A lower bound from an effective Hamiltonian: the π electrons of the molecule C=CNC=S with its C2–N bond stretched to 1.55 Å

The molecule C₃H₅NS (SMILES C=CNC=S, with its heavy atoms numbered from the left), with its C2–N bond stretched from 1.38 to 1.55 Å. Bond lengths in Å: C1–C2 1.33; N–C4 1.34; C4–S 1.63. We keep 6 electrons in 5 delocalized RHF/6-31G orbitals, named by their main parts, and freeze the other 40. Filled in the mean field: 1 = p(C2) + p(N) + p(C4), 2 = p(C1) + p(C2) − p(C4) − p(S), 3 = p(C1) − p(N) + p(S). Empty: 4 = p(C1) − p(C2) − p(N) + p(C4) − p(S), 5 = p(C1) − p(C2) + p(N) − p(C4).
H = Σ h_pq E_pq + ½ Σ (pq|rs) (E_pq E_rs − δ_qr E_ps), where E_pq = a†_p↑ a_q↑ + a†_p↓ a_q↓. It is defined by these rounded integrals, in millihartree, with h_pq = h_qp and (pq|rs) = (qp|rs) = (rs|pq). Any others are small, and are set to zero.
h11 = −1984, h22 = −1594, h33 = −1530, h44 = −1437, h55 = −1358, h12 = 25, h13 = 156, h14 = 38, h15 = −18, h23 = −30, h24 = 118, h25 = 77, h34 = −107, h35 = 126, h45 = 64
(11|11) = 439, (11|22) = 260, (11|33) = 290, (11|44) = 330, (11|55) = 303, (22|22) = 318, (22|33) = 235, (22|44) = 258, (22|55) = 344, (33|33) = 305, (33|44) = 283, (33|55) = 232, (44|44) = 371, (44|55) = 268, (55|55) = 404
(12|12) = 50, (13|13) = 69, (14|14) = 58, (15|15) = 41, (23|23) = 80, (24|24) = 51, (25|25) = 82, (34|34) = 57, (35|35) = 41, (45|45) = 93
(11|12) = −26, (11|13) = −99, (11|14) = −25, (11|15) = 33, (11|23) = 10, (11|24) = −50, (11|25) = −28, (11|34) = 58, (11|35) = −71, (11|45) = −52, (22|12) = 42, (22|13) = 4, (22|14) = −3, (22|15) = −14, (22|23) = 55, (22|24) = −4, (22|25) = −7, (22|34) = 25, (22|45) = 53, (33|12) = −29, (33|13) = −13, (33|14) = −15, (33|15) = 19, (33|23) = −41, (33|24) = 5, (33|25) = −10, (33|34) = −21, (33|35) = −10, (33|45) = −38, (44|12) = −45, (44|13) = −10, (44|14) = 46, (44|15) = −12, (44|23) = −29, (44|24) = −49, (44|25) = 7, (44|34) = 19, (44|35) = −26, (44|45) = −67, (55|12) = 58, (55|13) = −22, (55|14) = −18, (55|15) = −10, (55|23) = 86, (55|24) = −13, (55|25) = −18, (55|34) = 51, (55|35) = −15, (55|45) = 74
(12|13) = 5, (12|14) = −22, (12|15) = −8, (12|23) = 52, (12|24) = 14, (12|25) = −12, (12|34) = 11, (12|35) = 8, (12|45) = 64, (13|14) = 33, (13|15) = −34, (13|23) = −18, (13|24) = 12, (13|25) = 11, (13|34) = −37, (13|35) = 36, (13|45) = 16, (14|15) = −24, (14|23) = −14, (14|24) = −19, (14|25) = 32, (14|34) = 4, (14|35) = 13, (14|45) = −25, (15|23) = 3, (15|24) = 25, (15|25) = 23, (15|34) = 13, (15|45) = −6, (23|24) = 6, (23|25) = 9, (23|34) = 46, (23|35) = 1, (23|45) = 67, (24|25) = 30, (24|34) = −16, (24|35) = 34, (24|45) = 31, (25|34) = 21, (25|35) = 38, (34|35) = −16, (34|45) = 10, (35|45) = 25

The aim is a lower bound on the lowest singlet level from a small matrix. The search is for the few configurations that have to be treated exactly. The exact low levels and their states were computed first, by diagonalization. No proof relies on them, but they were used to pose the problem, and help to choose where to start, which bounds to try or keep and when to stop. A ket such as |22ud0⟩ is the normalized, spin-adapted configuration with those occupations n1, n2, …, where u and d are single electrons that raise and lower the running spin by ½ (Condon–Shortley phases, creators in orbital order). Numbers are shown rounded, so 0.00 need not be exactly zero, and bounds are rounded outwards. Any number whose inputs aren't all shown comes from unrounded values, and a list of the lowest or largest may stop within a tie.

Setting up
E₁ ≤ E₂ ≤ … are the levels of H on the 50 singlet configurations of 6 electrons.
Measure energies from ⟨22200|H|22200⟩ = 2h11 + 2h22 + 2h33 + (11|11) + (22|22) + (33|33) + 4(11|22) + 4(11|33) + 4(22|33) − 2(12|12) − 2(13|13) − 2(23|23) = −2·1984 − 2·1594 − 2·1530 + 439 + 318 + 305 + 4·260 + 4·290 + 4·235 − 2·50 − 2·69 − 2·80 = −6412. The mean field of |22200⟩, F_pq = h_pq + Σ_r n_r [(pq|rr) − ½(pr|rq)], has F11 = −564, F22 = −416, F33 = −324, F44 = 139 and F55 = 236, with the rest at most 1 in size.
The lowest diagonal energies:
  |22200⟩ at 0
  ⟨22ud0|H|22ud0⟩ = F44 − F33 − (33|44) + 2(34|34) = 139 + 324 − 283 + 2·57 = 294
  ⟨2u2d0|H|2u2d0⟩ = F44 − F22 − (22|44) + 2(24|24) = 139 + 416 − 258 + 2·51 = 399
  |22u0d⟩ at 410

Round 1
Gershgorin's theorem, with positive weights w, comes from a square (w_g c_f ± w_f c_g)² in the amplitudes of each two coupled configurations. Outside a chosen model space, it puts H above the diagonal matrix G_f = H_ff − R_f/w_f, with R_f = Σ |H_fg| w_g over the others outside. If the model space has m configurations, then by min-max level m + 1 is at least the lowest row G_f.
Take |22200⟩ as the model space. To reach a target t, start at w = 1 and keep raising each weight to the first whole number above R_f/(H_ff − t).
Take the target t = −500, the best for the fold below of ten that were tried, each raised by bisection as far as limited weights allow. 15 rows fall short, the worst needing 1844/1289.5 = 1.4 for |2udud⟩, 1823/1402 = 1.3 for |2ud02⟩ and 1774/1407 = 1.3 for |ud2ud⟩. The weights settle at 8 for |2udud⟩ and |2ud02⟩; 3 to 7 for 47 more. For example:
  |2udud⟩: 789.5 − (122·7 to |220ud⟩ + 93·8 to |2ud02⟩ + 8495 to 42 others)/8 = −472
Let i and j run over a model space, and on the span of the other configurations let H be at least a diagonal matrix with entries b_f > e. Completing the square in their amplitudes folds them into the effective Hamiltonian M_ij = H_ij − Σ_f H_if H_fj/(b_f − e) (Löwdin's partitioning). As H − e has no more negative eigenvalues than M − e, and M falls as e rises, level k is at least the lesser of e and M's k-th eigenvalue.
Fold into |22200⟩, with b_f = G_f and e = −501. This e is a round value near the best one, which was found numerically. The largest terms:
  |2udud⟩: coupling −55; H_ff = 789.5, b_f − e = 29
  |20202⟩: coupling 82; H_ff = 814, b_f − e = 187
  |u2dud⟩: coupling −26; H_ff = 933.5, b_f − e = 8.6
  |02220⟩: coupling 58; H_ff = 1012, b_f − e = 70
Then:
  M11 = 0 − 55²/29 − 26²/8.6 − 58²/70 − … = −443.9
So E₁ ≥ −501.
A configuration with the coupling v to M's eigenvector costs the bound v²/(b_f − e), against a second-order estimate of v²/(H_ff − e). Moving it into the model space should save about the difference, but moving in a low configuration may instead raise every b_f.
Candidates:
  |2udud⟩: H_ff = 789.5, v = −55, cost 105, estimate 2.3
  |2ud02⟩: H_ff = 902, v = −54, cost 19, estimate 2.1
  |u2dud⟩: H_ff = 933.5, v = −26, cost 79, estimate 0.47
  |02220⟩: H_ff = 1012, v = 58, cost 48, estimate 2.2
Moving in each pair, with a new scan of the targets for each:
  |2udud⟩ and |2ud02⟩, with t = −340: E₁ ≥ −422
  |2udud⟩ and |u2dud⟩, with t = −360: E₁ ≥ −417
  |2udud⟩ and |02220⟩, with t = 0.2 H_ff − 490: E₁ ≥ −456
  |2ud02⟩ and |u2dud⟩, with t = 0.2 H_ff − 470: E₁ ≥ −443
  |2ud02⟩ and |02220⟩, with t = −410: E₁ ≥ −448
  |u2dud⟩ and |02220⟩, with t = −430: E₁ ≥ −455

Round 2
Take |22200⟩, |2udud⟩ and |u2dud⟩ as the model space.
Take the target t = −360. 13 rows fall short, the worst needing 852/654 = 1.3 for |22ud0⟩, 1661/1262 = 1.3 for |2ud02⟩ and 1654/1267 = 1.3 for |ud2ud⟩. The weights settle at 8 for |22ud0⟩, |202ud⟩, |20220⟩, |2ud02⟩ and |ud2ud⟩; 3 to 7 for 42 more. For example:
  |22ud0⟩: 294 − (100·7 to |2ud20⟩ + 98·6 to |u2d20⟩ + 3444.4 to 28 others)/8 = −298
Fold into |22200⟩, |2udud⟩ and |u2dud⟩, with b_f = G_f and e = −417. The largest terms:
  |22020⟩: couplings 57, 113, 19; H_ff = 584, b_f − e = 95
  |220ud⟩: couplings −23, 122, −30; H_ff = 757, b_f − e = 64
  |2ud20⟩: couplings 23, −106, −73; H_ff = 730, b_f − e = 68
  |2ud02⟩: couplings −54, 93, −68; H_ff = 902, b_f − e = 106
  |u2d02⟩: couplings 0, −73, 204; H_ff = 1135, b_f − e = 143
Then:
  M11 = 0 − 82²/129 − 57²/95 − 54²/106 − … = −247.8
  M22 = 789.5 − 122²/64 − 106²/68 − 113²/95 − … = −331.5
  M33 = 933.5 − 204²/143 − 73²/68 − 92²/125 − … = 110.5
  M23 = −59 − 106·73/68 + 73·204/143 + 93·68/106 + … = 33.0
  M12 = −55 − 82·113/129 − 57·113/95 + 54·93/106 + … = −114.9
M's lower triangle:
  |22200⟩: −247.83
  |2udud⟩: −114.86, −331.5
  |u2dud⟩: −42.2, 33.0, 110.5
Its eigenvalues are −411.9, −177.4 and 120.5. So E₁ ≥ −417.
The eigenvector for E₁ is (0.57, 0.82, −0.01). Candidates:
  |22ud0⟩: H_ff = 294, v = −29, cost 7.0, estimate 1.2
  |22020⟩: H_ff = 584, v = 125, cost 165, estimate 16
  |220ud⟩: H_ff = 757, v = 87, cost 118, estimate 6.4
  |2ud02⟩: H_ff = 902, v = 46, cost 20, estimate 1.6
  |20202⟩: H_ff = 814, v = 140, cost 151, estimate 16
Moving in each pair, with a new scan of the targets for each:
  |22ud0⟩ and |22020⟩, with t = 0.2 H_ff − 420: E₁ ≥ −361
  |22ud0⟩ and |220ud⟩, with t = −270: E₁ ≥ −361
  |22ud0⟩ and |2ud02⟩, with t = −260: E₁ ≥ −345
  |22ud0⟩ and |20202⟩, with t = 0.2 H_ff − 400: E₁ ≥ −356
  |22020⟩ and |220ud⟩, with t = −280: E₁ ≥ −345
  |22020⟩ and |2ud02⟩, with t = 0.2 H_ff − 380: E₁ ≥ −375
  |22020⟩ and |20202⟩, with t = −310: E₁ ≥ −366
  |220ud⟩ and |2ud02⟩, with t = −270: E₁ ≥ −357
  |220ud⟩ and |20202⟩, with t = −290: E₁ ≥ −334
  |2ud02⟩ and |20202⟩, with t = 0.2 H_ff − 380: E₁ ≥ −358

Round 3
Take |22200⟩, |2udud⟩, |u2dud⟩, |220ud⟩ and |20202⟩ as the model space.
Take the target t = −290. 14 rows fall short, the worst needing 845/584 = 1.4 for |22ud0⟩, 1438/1192 = 1.2 for |2ud02⟩ and 1532/1197 = 1.3 for |ud2ud⟩. The weights settle at 8 for |22ud0⟩; 3 to 7 for 44 more. For example:
  |22ud0⟩: 294 − (100·7 to |2ud20⟩ + 98·6 to |u2d20⟩ + 3269 to 27 others)/8 = −276
Fold into |22200⟩, |2udud⟩, |u2dud⟩, |220ud⟩ and |20202⟩, with b_f = G_f and e = −334. The largest terms:
  |22002⟩: couplings 41, 100, 19, 190, 80; H_ff = 983, b_f − e = 201
  |2ud02⟩: couplings −54, 93, −68, 113, 110; H_ff = 902, b_f − e = 146
  |20220⟩: couplings 51, 100, 0, 0, 93; H_ff = 869, b_f − e = 88
  |202ud⟩: couplings 42, −14, −74, 80, −2.8; H_ff = 815, b_f − e = 48
  |u2d02⟩: couplings 0, −73, 204, 19, −74; H_ff = 1135, b_f − e = 253
  |ud2ud⟩: couplings −57, 90, −30, 25, 96; H_ff = 907, b_f − e = 94
Then:
  M11 = 0 − 58²/70 − 57²/80 − 42²/48 − … = −255.8
  M22 = 789.5 − 113²/80 − 100²/88 − 90²/94 − … = −61.5
  M33 = 933.5 − 204²/253 − 74²/48 − 80²/81 − … = 155.9
  M44 = 757 − 190²/201 − 80²/48 − 96²/103 − … = −12.1
  M25 = 113 − 100·93/88 − 90·96/94 − 93·110/146 + … = −241.9
M's lower triangle:
  |22200⟩: −255.8
  |2udud⟩: −110.0, −61.5
  |u2dud⟩: −32.0, 13.9, 155.9
  |220ud⟩: −58.4, −9.76, 145.3, −12.1
  |20202⟩: 138.1, −241.9, 214.6, −197.74, 272.5
Its eigenvalues are −329.6, −313.5, −49.7, 243.3 and 548.4. So E₁ ≥ −334.

A trial state for E₁
Let ψ be the normalized lowest state in a trial space of selected configurations, with the mean μ (an upper bound), the residual r = (H − μ)ψ and the variance σ² = |r|². Select |22200⟩, |2udud⟩, |u2dud⟩, |220ud⟩ and |20202⟩. Then μ = −14.9 and σ² = 26800. Here ψ = 0.99|22200⟩ − 0.11|20202⟩ + 0.08|2udud⟩ + 0.03|u2dud⟩ + 0.02|220ud⟩.

Result
So E₁ lies in [−334, −14.9], a window of 319.1. Diagonalization gives E₁ = −49.4 and E₂ = 194 (computed).

A second case: the π electrons of the molecule C=CNC=S with its C2–N bond stretched to 2.10 Å

The molecule C₃H₅NS (SMILES C=CNC=S, with its heavy atoms numbered from the left), with its C2–N bond stretched from 1.38 to 2.10 Å. Bond lengths in Å: C1–C2 1.33; N–C4 1.34; C4–S 1.63. We keep 6 electrons in 5 delocalized RHF/6-31G orbitals, named by their main parts, and freeze the other 40. Filled in the mean field: 1 = p(N) + p(C4) + p(S), 2 = p(C1) + p(C2), 3 = p(N) − p(S). Empty: 4 = p(C1) − p(C2) − p(N) + p(C4) − p(S), 5 = p(C1) − p(C2) + p(N) − p(C4) + p(S).
Now H has these integrals:
h11 = −1847, h22 = −1519, h33 = −1484, h44 = −1319, h55 = −1322, h12 = 58, h13 = −132, h14 = 14, h15 = −8, h23 = 18, h24 = 83, h25 = 58, h34 = 91, h35 = −117, h45 = 99
(11|11) = 427, (11|22) = 206, (11|33) = 304, (11|44) = 287, (11|55) = 300, (22|22) = 412, (22|33) = 150, (22|44) = 302, (22|55) = 307, (33|33) = 358, (33|44) = 232, (33|55) = 232, (44|44) = 314, (44|55) = 315, (55|55) = 320
(12|12) = 32, (13|13) = 83, (14|14) = 47, (15|15) = 53, (23|23) = 14, (24|24) = 71, (25|25) = 71, (34|34) = 39, (35|35) = 41, (45|45) = 168
(11|12) = −52, (11|13) = 85, (11|14) = −5, (11|15) = 18, (11|23) = −7, (11|24) = −29, (11|25) = −17, (11|34) = −50, (11|35) = 69, (11|45) = −99, (22|12) = 61, (22|13) = 23, (22|14) = −12, (22|23) = −38, (22|25) = −9, (22|34) = −28, (22|35) = 13, (22|45) = 138, (33|12) = −45, (33|13) = −11, (33|14) = −11, (33|15) = 18, (33|23) = 28, (33|24) = −8, (33|25) = −14, (33|34) = 28, (33|35) = −10, (33|45) = −96, (44|12) = 4, (44|13) = 11, (44|14) = 22, (44|15) = −22, (44|23) = −11, (44|24) = −12, (44|25) = 4, (44|34) = −26, (44|35) = 23, (44|45) = 6, (55|12) = 4, (55|13) = 24, (55|14) = 14, (55|15) = −15, (55|23) = −14, (55|24) = −17, (55|25) = −3, (55|34) = −31, (55|35) = 31, (55|45) = 9
(12|13) = −6, (12|14) = −9, (12|23) = −12, (12|24) = 4, (12|25) = −4, (12|35) = −10, (12|45) = 69, (13|14) = −31, (13|15) = 39, (13|23) = −24, (13|24) = −3, (13|25) = −12, (13|34) = −42, (13|35) = 47, (13|45) = 7, (14|15) = −40, (14|23) = 8, (14|24) = 5, (14|25) = 30, (14|34) = −5, (14|45) = −32, (15|23) = −9, (15|24) = 28, (15|34) = −3, (15|35) = 4, (15|45) = 20, (23|24) = −5, (23|34) = 16, (23|35) = −13, (23|45) = −32, (24|25) = 62, (24|35) = −16, (24|45) = 23, (25|34) = −8, (25|35) = −9, (25|45) = −3, (34|35) = −36, (34|45) = −3, (35|45) = −17

The aim is a lower bound on the lowest singlet level from a small matrix. The search is for the few configurations that have to be treated exactly. Again the exact levels and states were used to pose the problem, and help to choose where to start, which bounds to try or keep and when to stop.

Setting up
E₁ ≤ E₂ ≤ … are the levels of H on the 50 singlet configurations of 6 electrons.
Measure energies from ⟨22200|H|22200⟩ = 2h11 + 2h22 + 2h33 + (11|11) + (22|22) + (33|33) + 4(11|22) + 4(11|33) + 4(22|33) − 2(12|12) − 2(13|13) − 2(23|23) = −2·1847 − 2·1519 − 2·1484 + 427 + 412 + 358 + 4·206 + 4·304 + 4·150 − 2·32 − 2·83 − 2·14 = −6121. The mean field of |22200⟩ has F11 = −515, F22 = −441, F33 = −315, F44 = 166 and F55 = 191, with the rest at most 3 in size.
The lowest diagonal energies:
  |22200⟩ at 0
  ⟨22ud0|H|22ud0⟩ = F44 − F33 − (33|44) + 2(34|34) = 166 + 315 − 232 + 2·39 = 327
  ⟨22u0d|H|22u0d⟩ = F55 − F33 − (33|55) + 2(35|35) = 191 + 315 − 232 + 2·41 = 356
  ⟨2u2d0|H|2u2d0⟩ = F44 − F22 − (22|44) + 2(24|24) = 166 + 441 − 302 + 2·71 = 447

Round 1
Take |22200⟩ as the model space.
Take the target t = −340, the best for the fold below of ten that were tried, each raised by bisection as far as limited weights allow. 19 rows fall short, the worst needing 926/667 = 1.4 for |22ud0⟩, 913/696 = 1.3 for |22u0d⟩ and 1210/996 = 1.2 for |2ud02⟩. The weights settle at 8 for |22ud0⟩, |22u0d⟩ and |u2dud⟩; 2 to 7 for 46 more. For example:
  |22ud0⟩: 327 − (82·8 to |u2dud⟩ + 78·7 to |22020⟩ + 4105 to 29 others)/8 = −336
Fold into |22200⟩, with b_f = G_f and e = −360. This e is a round value near the best one, which was found numerically. The largest terms:
  |220ud⟩: coupling −51; H_ff = 980, b_f − e = 72
  |202ud⟩: coupling 88; H_ff = 1058, b_f − e = 132
  |20202⟩: coupling 71; H_ff = 910, b_f − e = 68
  |02202⟩: coupling 53; H_ff = 1065, b_f − e = 38
Then:
  M11 = 0 − 71²/68 − 53²/38 − 88²/132 − … = −364.23
So E₁ ≥ −364.3.
Candidates:
  |22ud0⟩: H_ff = 327, v = −1.4, cost 0.084, estimate 0.003
  |22u0d⟩: H_ff = 356, v = −2.8, cost 0.12, estimate 0.011
  |202ud⟩: H_ff = 1058, v = 87.7, cost 58, estimate 5.4
  |20202⟩: H_ff = 910, v = 71, cost 74, estimate 4.0
  |02202⟩: H_ff = 1065, v = 53, cost 73, estimate 2.0
Moving in each pair, with a new scan of the targets for each:
  |22ud0⟩ and |22u0d⟩, with t = 0.2 H_ff − 370: E₁ ≥ −303
  |22ud0⟩ and |202ud⟩, with t = −270: E₁ ≥ −332
  |22ud0⟩ and |20202⟩, with t = −270: E₁ ≥ −320
  |22ud0⟩ and |02202⟩, with t = 0.2 H_ff − 370: E₁ ≥ −308
  |22u0d⟩ and |202ud⟩, with t = −280: E₁ ≥ −334
  |22u0d⟩ and |20202⟩, with t = 0.2 H_ff − 380: E₁ ≥ −333
  |22u0d⟩ and |02202⟩, with t = 0.2 H_ff − 380: E₁ ≥ −317
  |202ud⟩ and |20202⟩, with t = −310: E₁ ≥ −333
  |202ud⟩ and |02202⟩, with t = 0.3 H_ff − 460: E₁ ≥ −393
  |20202⟩ and |02202⟩, with t = −310: E₁ ≥ −322

Round 2
Take |22200⟩, |22ud0⟩ and |22u0d⟩ as the model space.
Take the target t = 0.2 H_ff − 370. 22 rows fall short, the worst needing 1088/856 = 1.3 for |2ud20⟩, 1183/895 = 1.3 for |2ud02⟩ and 1580/1247 = 1.3 for |u2dud⟩. The weights settle at 39 for |2ud02⟩; 38 for |2ud20⟩ and |u2dud⟩; 36 for |ud220⟩ and |u2d02⟩; 35 for |220ud⟩ and |202ud⟩; 11 to 34 for 40 more. For example:
  |2ud02⟩: 656 − (168·38 to |2ud20⟩ + 120·32 to |2uudd⟩ + 24188 to 29 others)/39 = −226
Fold into |22200⟩, |22ud0⟩ and |22u0d⟩, with b_f = 0.2 H_ff − 370 and e = −303. The largest terms:
  |22020⟩: couplings 39, −78, −4.2; H_ff = 784, b_f − e = 90
  |220ud⟩: couplings −51, 28, −77; H_ff = 980, b_f − e = 129
  |20u2d⟩: couplings 0, −62, 71; H_ff = 1010, b_f − e = 135
  |20ud2⟩: couplings 0, 71, −62; H_ff = 1029, b_f − e = 139
  |u2dud⟩: couplings 3, 82, −62; H_ff = 1096, b_f − e = 152
Then:
  M11 = 0 − 88²/145 − 71²/108 − 71²/115 − … = −291.4
  M22 = 327 − 78²/90 − 76²/115 − 82²/152 − … = −66.1
  M33 = 356 − 77²/123 − 77²/129 − 71²/135 − … = 8.1
  M23 = 23 + 82·62/152 + 62·71/135 + 71·62/139 + … = 150.9
  M12 = −1.4 + 39·78/90 − 47·44/143 − 57·39/178 + … = 35.3
M's lower triangle:
  |22200⟩: −291.4
  |22ud0⟩: 35.3, −66.1
  |22u0d⟩: −13.8, 150.9, 8.1
Its eigenvalues are −302.8, −173.3 and 126.7. So E₁ ≥ −303.
The eigenvector for E₁ is (0.96, −0.25, 0.16). Candidates:
  |2ud20⟩: H_ff = 608, v = −8.13, cost 1.2, estimate 0.073
  |2ud02⟩: H_ff = 656, v = 7.6, cost 0.89, estimate 0.060
  |20220⟩: H_ff = 874, v = 66, cost 41, estimate 3.7
  |202ud⟩: H_ff = 1058, v = 85, cost 50, estimate 5.3
  |20202⟩: H_ff = 910, v = 68, cost 40, estimate 3.8
Moving in each pair, with a new scan of the targets for each:
  |2ud20⟩ and |2ud02⟩, with t = 0.2 H_ff − 310: E₁ ≥ −263
  |2ud20⟩ and |20220⟩, with t = 0.2 H_ff − 300: E₁ ≥ −279
  |2ud20⟩ and |202ud⟩, with t = −170: E₁ ≥ −298
  |2ud20⟩ and |20202⟩, with t = 0.2 H_ff − 300: E₁ ≥ −283
  |2ud02⟩ and |20220⟩, with t = 0.2 H_ff − 300: E₁ ≥ −284
  |2ud02⟩ and |202ud⟩, with t = −160: E₁ ≥ −306
  |2ud02⟩ and |20202⟩, with t = 0.2 H_ff − 300: E₁ ≥ −276
  |20220⟩ and |202ud⟩, with t = 0.2 H_ff − 320: E₁ ≥ −286
  |20220⟩ and |20202⟩, with t = 0.3 H_ff − 420: E₁ ≥ −337
  |202ud⟩ and |20202⟩, with t = −210: E₁ ≥ −261

Round 3
Take |22200⟩, |22ud0⟩, |22u0d⟩, |202ud⟩ and |20202⟩ as the model space.
Take the target t = −210. 18 rows fall short, the worst needing 1032/818 = 1.3 for |2ud20⟩, 1108/866 = 1.3 for |2ud02⟩ and 1563/1306 = 1.2 for |u2dud⟩. The weights settle at 8 for |2ud20⟩, |2ud02⟩ and |u2dud⟩; 2 to 7 for 42 more. For example:
  |2ud20⟩: 608 − (168·8 to |2ud02⟩ + 120·7 to |2uudd⟩ + 3983 to 28 others)/8 = −163
Fold into |22200⟩, |22ud0⟩, |22u0d⟩, |202ud⟩ and |20202⟩, with b_f = G_f and e = −261. The largest terms:
  |220ud⟩: couplings −51, 28, −77, 14, 0; H_ff = 980, b_f − e = 72
  |20220⟩: couplings 71, 7.1, 0, −296, 168; H_ff = 874, b_f − e = 290
  |u2d02⟩: couplings −5.7, −20, 77, 0, 17; H_ff = 949, b_f − e = 67
  |ud220⟩: couplings −7.1, 5, 0, 108, 0; H_ff = 780, b_f − e = 66
  |ud2ud⟩: couplings −58, −15, 3.5, −77, 108; H_ff = 959, b_f − e = 59
  |ud202⟩: couplings 0, 0, −21, 110, −74; H_ff = 806, b_f − e = 202
Then:
  M11 = 0 − 58²/59 − 51²/72 − 57²/108 − … = −202.5
  M22 = 327 − 76²/112 − 51²/52 − 78²/130 − … = −34.2
  M33 = 356 − 77²/67 − 77²/72 − 44²/52 − … = −24.0
  M44 = 1058 − 296²/290 − 108²/66 − 77²/59 − … = 294.2
  M45 = −291.3 + 296·168/290 + 77·108/59 + 110·74/202 + … = 79.6
M's lower triangle:
  |22200⟩: −202.5
  |22ud0⟩: 16.3, −34.21
  |22u0d⟩: −29.8, 126.44, −24.0
  |202ud⟩: 119.8, −3.2, 6.1, 294.2
  |20202⟩: 136.8, −1.2, 2.2, 79.6, 463.4
Its eigenvalues are −259.9, −145.2, 97.75, 268.8 and 535.5. So E₁ ≥ −261.

A trial state for E₁
Select |22200⟩, |22ud0⟩, |22u0d⟩, |202ud⟩ and |20202⟩. Then μ = −17.76 and σ² = 26500. Here ψ = 0.99|22200⟩ − 0.11|202ud⟩ − 0.11|20202⟩ + 0.01|22u0d⟩ + ….

Result
So E₁ lies in [−261, −17.7], a window of 243.3. Diagonalization gives E₁ = −50.8 and E₂ = 206 (computed).